Is there a gap in a four-state chain with the moves 11 ↔ 21, 22 ↔ 30 and 31 ↔ 32?

Each site of an infinite chain has the states |0⟩, |1⟩, |2⟩, |3⟩, and H = Σhᵢ, where hᵢ acts on 2 consecutive sites as P₁ + P₂ + P₃ + 2P₄, with orthogonal projectors on
P₁: 2|11⟩ + |21⟩
P₂: |22⟩ − |30⟩
P₃: |31⟩ + |32⟩
P₄: |02⟩
Bound Δ, the infimum of the positive spectrum over all finite defects and domain walls between zero-energy states.

All bounds are rounded outwards (lower ones down, upper ones up). The percentage width comes from the printed bounds.

The moves conserve the count N(1) + N(2) + 2N(3). Up to period 3, the repeating patterns on which no term acts are 0, 3, 01, 001 and 012.

Upper bounds. H maps a finite defect in such patterns only to other shapes and positions of it, and any positive level among these is at least Δ. A search of thousands of defects for low levels gave these examples:
- …000 3 000… and …000 22 000… form a closed class, which stays in place. On it 2H = [[1,−1], [−1,5]]. Here the lowest level is (3 − √5)/2 ≤ 0.3820.
- …333 11 000… and …333 21 000… form a closed class, which stays in place. On it 10H = [[13,9], [9,7]]. Here the lowest level is (10 − 3√10)/10 ≤ 0.05132.
- …333 01 000…, …333 221 000…, …333 121 000…, …333 211 000… and …333 111 000… form a closed class, which stays in place. On it 10H = [[5,−5,0,0,0], [−5,12,5,4,0], [0,5,7,0,4], [0,4,0,15,9], [0,0,4,9,21]]. Here the lowest level is at most 0.00858482.

On 3 sites, h₁+h₂ splits the strings on which it acts into connected classes:
002 (and 4 more with this spectrum): 2
011 021: [[4,2], [2,11]]/5, characteristic polynomial 5x² − 15x + 8, eigenvalues (15 − √65)/10, (15 + √65)/10
022 030: [[5,−1], [−1,1]]/2, characteristic polynomial x² − 3x + 1, eigenvalues (3 − √5)/2, (3 + √5)/2
031 032 (and 11 more with this spectrum): [[1,1], [1,1]]/2, eigenvalues 0, 1
111 121 211 221 301: [[16,4,4,0,0], [4,2,0,0,0], [4,0,10,4,0], [0,0,4,7,−5], [0,0,0,−5,5]]/10, characteristic polynomial x(250x⁴ − 1000x³ + 1275x² − 550x + 41), eigenvalues 0, 0.0933, 0.721, 1.28, 1.91
222 230 302: [[2,−1,−1], [−1,1,0], [−1,0,5]]/2, characteristic polynomial 4x³ − 16x² + 15x − 2, eigenvalues 0.159, 1.18, 2.66
311 321: [[13,9], [9,7]]/10, characteristic polynomial 10x² − 20x + 1, eigenvalues (10 − 3√10)/10, (10 + 3√10)/10
312 322 330: [[1,1,0], [1,2,−1], [0,−1,1]]/2, eigenvalues 0, 1/2, 3/2

Lower bounds. Let εₘ be the least nonzero level of m consecutive terms with open ends. Terms more than 1 apart commute, so their products are ≥ 0, and ‖h‖ ≤ 2. Squaring the block and adding its translates, as Knabe did, then gives Δ ≥ (mεₘ − 2)/(m − 1), which no length below makes positive. More flexibly, a semidefinite program makes Σᵢⱼhᵢhⱼ/(m − |i − j|) − γΣhᵢ/m + Y⊗1 − 1⊗Y ≥ 0 on the block, where Y acts on the excited states of m − 1 terms, within each class of strings that they connect. Over all translates Y cancels and only distant products are missing, so H² ≥ γH and Δ ≥ γ.
m | largest matrix | εₘ ≥ | in the class of | unknowns in Y | γ | seconds
2 | 5 | 0.0513 | 311 | 4 | fails (≈ −0.81) | 0.03
3 | 12 | 0.00858 | 3111 | 45 | fails (≈ −0.15) | 0.08
4 | 29 | 0.00858 | 03111 | 350 | fails (≈ −0.0094) | 0.3
5 | 70 | 0.00858 | 003111 | 2326 | 0.00858480 | 7

What mattered at m = 5. Each version of that inequality is limited by a worst block state (uncertified), whose products at distance 0, 1, … add up to about the best γ, in units of its energy. With Y = 0 it has 8, 22, 28, 28, 14% of its energy on successive terms (averaged over degenerate states), whereas Y forces equal shares.
version | % of its energy in the leading parts of h | products by distance | γ
Y = 0 | P₁: 50, P₃: 50 | 1.000, −1.186, ≈0, ≈0, ≈0 | none
no products beyond distance 1 | P₁: 74, P₃: 26, the rest: <1 | 1.000, −1.308 | none
full | P₁: 76, P₃: 24, P₂: <1 | 1.0000, −1.1983, 0.2069, ≈0, ≈0 | 0.00858480

So 0.00858480 ≤ Δ ≤ 0.00858482, a width of under 0.001% of the upper bound.